LiH₂⁴⁺ as a nearly isosceles triangle: a lower bound from the local energy, built term by term

An electron moves around these fixed nuclei, with positions (x, y, z) in bohr:
  1: charge 3 at (−0.03, 0.03, 0)
  2: charge 1 at (−0.02, −0.61, 0)
  3: charge 1 at (0.74, −0.29, 0)
E is the ground-state energy. In atomic units, without the constant repulsion between the nuclei, H = −∇²/2 + V, where V is the sum over the nuclei of −(charge)/(distance from the nucleus). Write Δ for ∇².
A variational calculation with many Gaussians gives E ≈ −7.300 (computed). The task is to prove a lower bound without a basis set.

Terms that are alike share a coefficient, and are written as sums:
  Σ_A is over nucleus 1
  Σ_B is over nucleus 2
  Σ_C is over nucleus 3
  Σ_K is over the pair (1, 2), 0.64 apart
  Σ_M is over the pair (1, 3), 0.83 apart
  Σ_T is over the triple (1, 2, 3)
Inside a sum, a, b and d are the electron's distances from the first, second and third nucleus. So |∇a| = 1 and Δa = 2/a, and c = ∇a·∇b is the cosine of the angle between the directions to the two nuclei. Also r² = x² + y² + z².

The local energy of φ = exp(−S) is
  W = Hφ/φ = V + ΔS/2 − |∇S|²/2.
For any state ψ, integration by parts gives ⟨ψ|H − W|ψ⟩ = ∫|∇ψ − ψ∇φ/φ|²/2 ≥ 0, so E ≥ inf W (Barta's inequality). Here S must be finite inside the region. It may have cusps, but no kink across a surface, which would add a delta function to W. W is concave in the coefficients of S, so optimizing them is a convex problem with one constraint for each configuration, and only a few constraints are active. Adding a multiple of f to S changes W at the rate Δf/2 − ∇S·∇f. It can raise the best bound by at most its coefficient times the sum of these rates, weighted by the active constraints' Lagrange multipliers. Limits are for ε → 0⁺. Where W diverges, the constraint is that its leading coefficient is not negative, and the rates are those of that coefficient. The rates use the printed coefficients. Multipliers and optimized values are only computed. The multipliers add up to 1, apart from those where W diverges, and negligible ones are left out. “Proved” means that W ≥ the bound was verified for all configurations by interval arithmetic on boxes, with 1/r as a coordinate far away, and with each pole bounded through its coefficient. Proved bounds are rounded down, and the gaps and their percentages come from the bounds and E as printed.

Start with S = α Σ_A(a) + β Σ_B(a) + γ Σ_C(a), a product of orbitals on all the nuclei. W's poles at the nuclei must not be negative, so α ≥ 3, β ≥ 1 and γ ≥ 1. But far away all the ∇a are parallel, so |∇S|² tends to at least 25, and the best bound is only −25/2. S needs each cusp only near its own nucleus.

Each new term comes from a scan of simple ones, with additive constants sized from the variational calculation. Every candidate in turn is added, with all the coefficients roughly optimized, and one is picked by how close its bound comes to the computed E, with a penalty for a long formula. The other candidates shown are sampled afterwards, favouring those that gain, but leaving out any that beat it or nearly tie. Pairs of the candidates shown are tried too, though some may be skipped. A pair is kept only if it looks clearly better than those tried that include the term picked and have no tiny coefficient. The search also tries dropping a term that it added earlier, or changing any additive constant in it. These tries are reported only when they are adopted.

Round 1. About 280 candidates are tried for a term δf, including these:
  f = ln(2 Σ_A(exp(−3a)) + Σ_B(exp(−3a)) + Σ_C(exp(−3a))).
  f = ln(Σ_A(exp(−1.5a)) + Σ_B(exp(−1.5a)) + 0.5 Σ_C(exp(−1.5a))).
  f = ln(10 Σ_A(exp(−1.5a)) + Σ_B(exp(−1.5a)) + Σ_C(exp(−1.5a))).
  f = ln(Σ_A(exp(−1.5a)) + Σ_B(exp(−1.5a)) + 0.7 Σ_C(exp(−1.5a))).
With all the coefficients optimized again:
  f | best δ | bound
  ln(2 Σ_A(exp(−3a)) + Σ_B(exp(−3a)) + Σ_C(exp(−3a))) | −0.48 | −7.59
  ln(Σ_A(exp(−1.5a)) + Σ_B(exp(−1.5a)) + 0.5 Σ_C(exp(−1.5a))) | −1.6 | −7.70
  ln(10 Σ_A(exp(−1.5a)) + Σ_B(exp(−1.5a)) + Σ_C(exp(−1.5a))) | −3.3 | −7.47
  ln(Σ_A(exp(−1.5a)) + Σ_B(exp(−1.5a)) + 0.7 Σ_C(exp(−1.5a))) | −1.4 | −7.67
Keep ln(10 Σ_A(exp(−1.5a)) + Σ_B(exp(−1.5a)) + Σ_C(exp(−1.5a))), so that S = α Σ_A(a) + β Σ_B(a) + γ Σ_C(a) + δ ln(10 Σ_A(exp(−1.5a)) + Σ_B(exp(−1.5a)) + Σ_C(exp(−1.5a))).
With δ = −3.3, γ = 0.04, β = 0.09 and α = −1.57, E ≥ −7.481 is proved, which leaves a gap of 0.18 to the computed E.
At the optimum, the active constraints are:
  (1) (0.09, −0.28, 0.35), 0.48 from nucleus 1: multiplier 0.57
  (2) (−0.01, 0.24, 0), 0.21 from nucleus 1: multiplier 0.36
  (3) (−0.19, −0.68, 0), 0.18 from nucleus 2: multiplier 0.07

Round 2. About 270 candidates are tried for a term ηf, including these:
  f = x²y²/(0.5 + r²)³, Δf = 2x²/(0.5 + r²)³ + 2y²/(0.5 + r²)³ − 66x²y²/(0.5 + r²)⁴ + 48r²x²y²/(0.5 + r²)⁵.
  f = xy/(0.5 + r²), Δf = 8r²xy/(0.5 + r²)³ − 14xy/(0.5 + r²)².
  f = Σ_K(ab/(1 + a + b)), Δf = Σ_K(2a/(b(1 + a + b)) + 2b/(a(1 + a + b)) + 2c/(1 + a + b) − 2a(2 + c)/(1 + a + b)² − 2b(2 + c)/(1 + a + b)² + 4ab(1 + c)/(1 + a + b)³).
  f = Σ_K(a/(1 + b)), Δf = Σ_K(2/(a(1 + b)) − 2a/(b(1 + b)²) − 2c/(1 + b)² + 2a/(1 + b)³).
  f = Σ_K(1/(0.2 + ab)), Δf = Σ_K(−2a/(b(0.2 + ab)²) − 2b/(a(0.2 + ab)²) − 2c/(0.2 + ab)² + 2a²/(0.2 + ab)³ + 2b²/(0.2 + ab)³ + 4abc/(0.2 + ab)³).
  f = Σ_T(abd/(a + b + d)²).
With all the coefficients optimized again:
  f | rates at (1), (2), (3) | weighted sum | best η | bound
  x²y²/(0.5 + r²)³ | 0.16, 0.33, −0.060 | 0.21 | 0.039 | −7.471
  xy/(0.5 + r²) | 0.53, 0.044, −1.7 | 0.20 | no gain (meaning under about 1% of what is left to gain)
  Σ_K(ab/(1 + a + b)) | −0.077, 0.43, 0.87 | 0.17 | 0.43 | −7.423
  Σ_K(a/(1 + b)) | −0.63, 0.60, −2.8 | −0.34 | −0.38 | −7.388
  Σ_K(1/(0.2 + ab)) | 4.8, 9.1, −2.1 | 5.9 | 0.0054 | −7.451
  Σ_T(abd/(a + b + d)²) | −0.15, 0.066, 0.31 | −0.040 | −0.47 | −7.465
Keep Σ_K(a/(1 + b)), so that S = α Σ_A(a) + β Σ_B(a) + γ Σ_C(a) + δ ln(10 Σ_A(exp(−1.5a)) + Σ_B(exp(−1.5a)) + Σ_C(exp(−1.5a))) + η Σ_K(a/(1 + b)).
With η = −0.38, δ = −2.8, γ = 0.05, β = 0.09 and α = −0.68, E ≥ −7.391 is proved, which leaves a gap of 0.091.
At the optimum, the active constraints are:
  (1) (0.13, −0.16, 0.34), 0.42 from nucleus 1: multiplier 0.61
  (2) (−0.18, 0.07, 0), 0.16 from nucleus 1: multiplier 0.23
  (3) (−0.13, −1.07, 0), 0.47 from nucleus 2: multiplier 0.08
  (4) (1, −0.17, 0), 0.29 from nucleus 3: multiplier 0.08

Round 3. About 270 candidates are tried for a term ζf, including these:
  f = Σ_A(a²/(0.5 + a)), Δf = Σ_A(6/(0.5 + a) − 6a/(0.5 + a)² + 2a²/(0.5 + a)³).
  f = Σ_M(1/(a + b)), Δf = Σ_M(−2/(a(a + b)²) − 2/(b(a + b)²) + 4(1 + c)/(a + b)³).
  f = Σ_M(1/(0.2 + ab)), Δf = Σ_M(−2a/(b(0.2 + ab)²) − 2b/(a(0.2 + ab)²) − 2c/(0.2 + ab)² + 2a²/(0.2 + ab)³ + 2b²/(0.2 + ab)³ + 4abc/(0.2 + ab)³).
  f = Σ_C(√(0.5 + a²)), Δf = Σ_C(3/√(0.5 + a²) − a²/((0.5 + a²)√(0.5 + a²))).
  f = Σ_T(1/(a + b + d)).
  f = Σ_K(ln(a + b)), Δf = Σ_K(2/(a(a + b)) + 2/(b(a + b)) − 2(1 + c)/(a + b)²).
One more from the sample is left out, because its weighted sum of rates is unreliable.
With all the coefficients optimized again:
  f | rates at (1), (2), (3), (4) | weighted sum | best ζ | bound
  Σ_A(a²/(0.5 + a)) | −0.012, 2.2, −2.3, −2.0 | 0.15 | 0.014 | −7.387
  Σ_M(1/(a + b)) | 0.86, 2.0, 1.2, 2.7 | 1.3 | 0.018 | −7.376
  Σ_M(1/(0.2 + ab)) | 5.0, −0.33, 3.4, 11 | 4.1 | 0.00090 | −7.386
  Σ_C(√(0.5 + a²)) | 1.0, −1.7, −1.6, 0.68 | 0.15 | 0.088 | −7.382
  Σ_T(1/(a + b + d)) | 0.33, 0.99, 1.2, 1.3 | 0.63 | 0.026 | −7.377
  Σ_K(ln(a + b)) | −1.1, 1.2, −3.3, −2.5 | −0.86 | −0.033 | −7.367
Keep Σ_K(ln(a + b)), so that S = α Σ_A(a) + β Σ_B(a) + γ Σ_C(a) + δ ln(10 Σ_A(exp(−1.5a)) + Σ_B(exp(−1.5a)) + Σ_C(exp(−1.5a))) + η Σ_K(a/(1 + b)) + ζ Σ_K(ln(a + b)).
With ζ = −0.03, η = −0.26, δ = −2.84, γ = 0.048, β = 0.133 and α = −0.777, E ≥ −7.369 is proved, which leaves a gap of 0.069.
At the optimum, the active constraints are:
  (1) (0.26, −0.11, 0.43), 0.54 from nucleus 1: multiplier 0.37
  (2) (−0.088, 0.196, 0), 0.18 from nucleus 1: multiplier 0.25
  (3) (−0.01, −0.25, 0), 0.28 from nucleus 1: multiplier 0.19
  (4) (−0.14, −0.98, 0), 0.39 from nucleus 2: multiplier 0.12
  (5) (0.24, 0.32, 0), 0.40 from nucleus 1: multiplier 0.04
  (6) (1, −0.11, 0), 0.32 from nucleus 3: multiplier 0.03

Round 4. About 270 candidates are tried for a term κf, including these:
  f = Σ_M(1/(a + b)).
  f = Σ_C(√(0.5 + a²)).
  f = Σ_M(a/(a + b)), Δf = Σ_M(2/(a(a + b)) − 2(2 + c)/(a + b)² − 2a/(b(a + b)²) + 4a(1 + c)/(a + b)³).
  f = Σ_M(ab/(a + b)), Δf = Σ_M(2a/(b(a + b)) + 2b/(a(a + b)) + 2c/(a + b) − 2a(2 + c)/(a + b)² − 2b(2 + c)/(a + b)² + 4ab(1 + c)/(a + b)³).
  f = Σ_C(√(0.05 + a²)), Δf = Σ_C(3/√(0.05 + a²) − a²/((0.05 + a²)√(0.05 + a²))).
  f = Σ_K((a − b)³), Δf = Σ_K(−6a²/b + 30a + 6b²/a − 30b − 12ac + 12bc).
With all the coefficients optimized again:
  f | rates at (1), (2), (3), (4), (5), (6) | weighted sum | best κ | bound
  Σ_M(1/(a + b)) | 1.4, 1.9, −0.98, 1.3, 1.6, 2.6 | 1.1 | 0.016 | −7.358
  Σ_C(√(0.5 + a²)) | 0.863, −1.14, 1.27, −1.44, 0.535, 0.604 | 0.14 | 0.13 | −7.356
  Σ_M(a/(a + b)) | −0.91, 0.96, 0.18, −0.21, −0.80, 0.020 | −0.12 | −0.012 | −7.366
  Σ_M(ab/(a + b)) | −0.57, 1.1, 0.17, −1.2, −0.69, −0.31 | −0.085 | no gain
  Σ_C(√(0.05 + a²)) | 0.89, −1.5, 1.4, −1.8, 0.46, 0.56 | 0.040 | 0.073 | −7.365
  Σ_K((a − b)³) | −0.58, 5.1, −1.0, −1.8, 0.89, −0.097 | 0.69 | 0.0025 | −7.366
Keep Σ_C(√(0.5 + a²)), so that S = α Σ_A(a) + β Σ_B(a) + γ Σ_C(a) + δ ln(10 Σ_A(exp(−1.5a)) + Σ_B(exp(−1.5a)) + Σ_C(exp(−1.5a))) + η Σ_K(a/(1 + b)) + ζ Σ_K(ln(a + b)) + κ Σ_C(√(0.5 + a²)).
With κ = 0.13, ζ = −0.036, η = −0.2, δ = −2.94, γ = −0.057, β = 0.137 and α = −0.94, E ≥ −7.358 is proved, which leaves a gap of 0.058.
At the optimum, the active constraints are:
  (1) (−0.09, 0.26, 0), 0.24 from nucleus 1: multiplier 0.395
  (2) (0.03, −0.25, 0), 0.29 from nucleus 1: multiplier 0.22
  (3) (0.29, −0.14, 0.29), 0.46 from nucleus 1: multiplier 0.2
  (4) (−0.24, −1.02, 0), 0.47 from nucleus 2: multiplier 0.18
  (5) (0.75, −0.21, 0), 0.081 from nucleus 3: multiplier 0.005

Round 5. About 260 candidates are tried for a term νf, including these:
  f = Σ_K(ab/(0.1 + a + b)), Δf = Σ_K(2a/(b(0.1 + a + b)) + 2b/(a(0.1 + a + b)) + 2c/(0.1 + a + b) − 2a(2 + c)/(0.1 + a + b)² − 2b(2 + c)/(0.1 + a + b)² + 4ab(1 + c)/(0.1 + a + b)³).
  f = y/(0.5 + r²), Δf = 8r²y/(0.5 + r²)³ − 10y/(0.5 + r²)².
  f = ln(1.5 Σ_A(exp(−4a)) + Σ_B(exp(−4a)) + Σ_C(exp(−4a))).
  f = Σ_K((a − b)⁴), Δf = Σ_K(8(a − b)³/a − 8(a − b)³/b + 24(1 − c)(a − b)²).
  f = Σ_K(ln(0.2 + ab)), Δf = Σ_K(2a/(b(0.2 + ab)) + 2b/(a(0.2 + ab)) + 2c/(0.2 + ab) − a²/(0.2 + ab)² − b²/(0.2 + ab)² − 2abc/(0.2 + ab)²).
  f = Σ_K(1/(a² + b²)), Δf = Σ_K(−12/(a² + b²)² + 8a²/(a² + b²)³ + 8b²/(a² + b²)³ + 16abc/(a² + b²)³).
  f = Σ_T(ln(a² + b² + d²)).
With all the coefficients optimized again:
  f | rates at (1), (2), (3), (4), (5) | weighted sum | best ν | bound
  Σ_K(ab/(0.1 + a + b)) | 0.091, 0.044, −0.43, −0.95, −0.66 | −0.21 | −0.042 | −7.350
  y/(0.5 + r²) | −7.8, 6.6, 1.3, 0.052, −0.58 | −1.4 | −0.012 | −7.345
  ln(1.5 Σ_A(exp(−4a)) + Σ_B(exp(−4a)) + Σ_C(exp(−4a))) | −2.0, −2.4, 3.6, 6.0, −39 | 0.29 | 0.011 | −7.354
  Σ_K((a − b)⁴) | −3.0, 0.14, 0.24, −0.89, 0.0090 | −1.3 | −0.0086 | −7.351
  Σ_K(ln(0.2 + ab)) | −0.96, 2.9, −1.5, −4.7, −2.9 | −0.90 | −0.013 | −7.349
  Σ_K(1/(a² + b²)) | 11, −130, 9.6, 6.1, 4.4 | −21 | −0.0010 | −7.346
  Σ_T(ln(a² + b² + d²)) | −4.30, 12.4, 3.39, −4.71, −1.82 | 0.85 | 0.0046 | −7.354
Keep y/(0.5 + r²), so that S = α Σ_A(a) + β Σ_B(a) + γ Σ_C(a) + δ ln(10 Σ_A(exp(−1.5a)) + Σ_B(exp(−1.5a)) + Σ_C(exp(−1.5a))) + η Σ_K(a/(1 + b)) + ζ Σ_K(ln(a + b)) + κ Σ_C(√(0.5 + a²)) + νy/(0.5 + r²).
With ν = −0.012, κ = 0.17, ζ = −0.055, η = −0.08, δ = −3.06, γ = −0.088, β = 0.182 and α = −1.167, E ≥ −7.347 is proved, which leaves a gap of 0.047.

So far, S = −1.167 Σ_A(a) + 0.182 Σ_B(a) − 0.088 Σ_C(a) − 3.06 ln(10 Σ_A(exp(−1.5a)) + Σ_B(exp(−1.5a)) + Σ_C(exp(−1.5a))) − 0.08 Σ_K(a/(1 + b)) − 0.055 Σ_K(ln(a + b)) + 0.17 Σ_C(√(0.5 + a²)) − 0.012y/(0.5 + r²)
gives E ≥ −7.347. The gap is 0.64% of the binding energy, −E.

The search went further. Those steps are left out, as each gained little or was not proved, but they did lead to a better bound. The best one proved is E ≥ −7.341, which leaves a gap of 0.041, and comes from
  S = −1.0679 Σ_A(a) + 0.176 Σ_B(a) − 0.084 Σ_C(a) − 3.012 ln(10 Σ_A(exp(−1.5a)) + Σ_B(exp(−1.5a)) + Σ_C(exp(−1.5a))) − 0.2 Σ_K(a/(1 + b)) − 0.05 Σ_K(ln(a + b)) + 0.17 Σ_C(√(0.5 + a²)) − 0.013y/(0.5 + r²) + 0.04 Σ_K(a/(0.5 + b)).